A four-state model of the N2–C6 spin correlation in 1,2,3-triazine, bounded by hand

1,2,3-Triazine, C₃H₃N₃, is the planar ring N–N–N–CH–CH–CH, numbered 1 to 6 in that order. The ring atoms lie on a circle in the yz plane, with z pointing from its centre to N2 and numbers increasing from +z towards +y, and outside bonds are radial. Its bonds, and their symmetric copies, are N1–N2 = 1.32, N3–C4 = 1.33, C4–C5 = 1.39 and C–H = 1.09 Å. Take the Coulomb Hamiltonian Ĥ of 6 π electrons (36 more are frozen) in 6 orbitals: π₁² π₂² π₃² of Hartree–Fock (RHF) in cc-pVDZ, and the 3 virtual π combinations closest to the STO-3G space. A is the N2–C6 spin correlation, the scalar product of the π spins on the two atoms, averaged over its C₂v images. Atomic orbitals are the valence STO-3G functions, projected on the active orbitals and Löwdin-orthogonalized.

Keep only the RHF determinant Φ and the normalized parts π₂ π₃ → π₄ π₅ of ĤΦ, π₁ π₂ → π₄ π₅ of AΦ and π₃² → π₄² of ĤΦ. In that order, rounding defines a finite model. With rows separated by semicolons, the energy above Φ's, in 0.01 Eh, is
H = [0, 10, −3, 9; 10, 78, 2, 1; −3, 2, 90, 0; 9, 1, 0, 67],
and A = −0.0001 + 0.01B, with
B = [0, −5, 7, −4; −5, −8, 6, 5; 7, 6, −18, 0; −4, 5, 0, 0].
Enclose ⟨B⟩ in the lowest eigenvector ψ of H, whose eigenvalue is E₀. Bounds are rounded outwards.

The bounds on s² and 2sΔ, and the second proof's energy U, are rounded up before they are used. Widths and the percentage come from the printed numbers.

Without its first row and column, H has Gershgorin discs that start at 78 − 2 − 1 = 75, 90 − 2 = 88 and 67 − 1 = 66. By interlacing, its second eigenvalue is at least β = 66. The discs of B give −31 ≤ B ≤ 16. A trial vector with mean energy U and variance σ² is within an angle of ψ whose sine s obeys s² ≤ σ²/(σ² + (β − U)²). If B has mean b and variance Δ² in it, splitting ψ along and across it gives b − 2sΔ − s²(b + 31) ≤ ⟨B⟩ ≤ b + 2sΔ + s²(16 − b).

Φ itself has U = b = 0, σ² = 10² + 3² + 9² = 190 and Δ² = 5² + 7² + 4² = 90. So s² ≤ 190/(190 + 66²) ≈ 0.0418, 2sΔ ≤ 3.88, and ⟨B⟩ lies in [−5.2, 4.6].

First-order perturbation theory gives (1, −10/78, 3/90, −9/67), and 20 times that rounds to v = (20, −3, 1, −3). Then v·v = 419, Hv = (−60, −35, 24, −24) and Bv = (34, −85, 104, −95), so U = −999/419 ≈ −2.38425, σ² = 5977/419 − U² ≈ 8.5803, b = 1324/419 ≈ 3.160 and Δ² = 28222/419 − b² ≈ 57.37. So s² ≤ 8.5803/(8.5803 + 68.384²) ≈ 0.00184, 2sΔ ≤ 0.650, and ⟨B⟩ lies in [2.4, 3.9].

Correcting each entry but the first by its residual over H_ii − U gives (20, −3 + 42.2/80.4, 1 − 26.4/92.4, −3 + 31.2/69.4), and 5 times that rounds to v = (100, −12, 4, −13). Then v·v = 10329, Hv = (−249, 59, 36, 17) and Bv = (140, −445, 556, −460), so U = −25685/10329 ≈ −2.486688, σ² = 67067/10329 − U² ≈ 0.30946, b = 27544/10329 ≈ 2.667 and Δ² = 738361/10329 − b² ≈ 64.37. So s² ≤ 0.30946/(0.30946 + 68.487²) ≈ 6.60×10⁻⁵, 2sΔ ≤ 0.131, and ⟨B⟩ lies in [2.53, 2.80].

A second proof needs no gap. If H + λB − L is positive, its mean in ψ gives λ⟨B⟩ ≥ L − E₀ ≥ L − U, with U = −2.4866 from the last v. Each L is just under the lowest eigenvalue of H + λB, found numerically, at the best of 12 round λ of each sign. For λ = 0.05 and L = −2.3611 that matrix is [2.3611, 9.75, −2.65, 8.8; 9.75, 79.9611, 2.3, 1.25; −2.65, 2.3, 91.4611, 0; 8.8, 1.25, 0, 69.3611]. Eliminating from the last row up, exactly but shown rounded, leaves [1.24462, 9.59141, −2.65; 9.59141, 79.93857, 2.3; −2.65, 2.3, 91.4611], then [1.16784, 9.65805; 9.65805, 79.88073], and finally 1.16784 − 9.65805²/79.88073 ≈ 0.0001. All pivots are positive, so ⟨B⟩ ≥ (−2.3611 + 2.4866)/0.05 = 2.51.

For λ = −0.05 and L = −2.6234 that matrix is [2.6234, 10.25, −3.35, 9.2; 10.25, 81.0234, 1.7, 0.75; −3.35, 1.7, 93.5234, 0; 9.2, 0.75, 0, 69.6234]. Eliminating from the last row up, exactly but shown rounded, leaves [1.40772, 10.1509, −3.35; 10.1509, 81.01532, 1.7; −3.35, 1.7, 93.5234], then [1.28772, 10.21179; 10.21179, 80.98442], and finally 1.28772 − 10.21179²/80.98442 ≈ 6×10⁻⁵. All pivots are positive, so ⟨B⟩ ≤ (−2.6234 + 2.4866)/(−0.05) = 2.736.

The second proof's interval is 1.2 times narrower than the first proof's best. Together they put ⟨B⟩ in [2.53, 2.736], and this model's ⟨A⟩ in [0.0252, 0.02726]. Diagonalization (uncertified) gives E₀ = −2.4902, a second eigenvalue of 67.7 against β = 66, and ⟨B⟩ = 2.624, of whose size the width is 7.9%. With all ¹A₁ states of these orbitals, ⟨A⟩ would be 0.058; the bounds cover neither the truncation nor the rounding.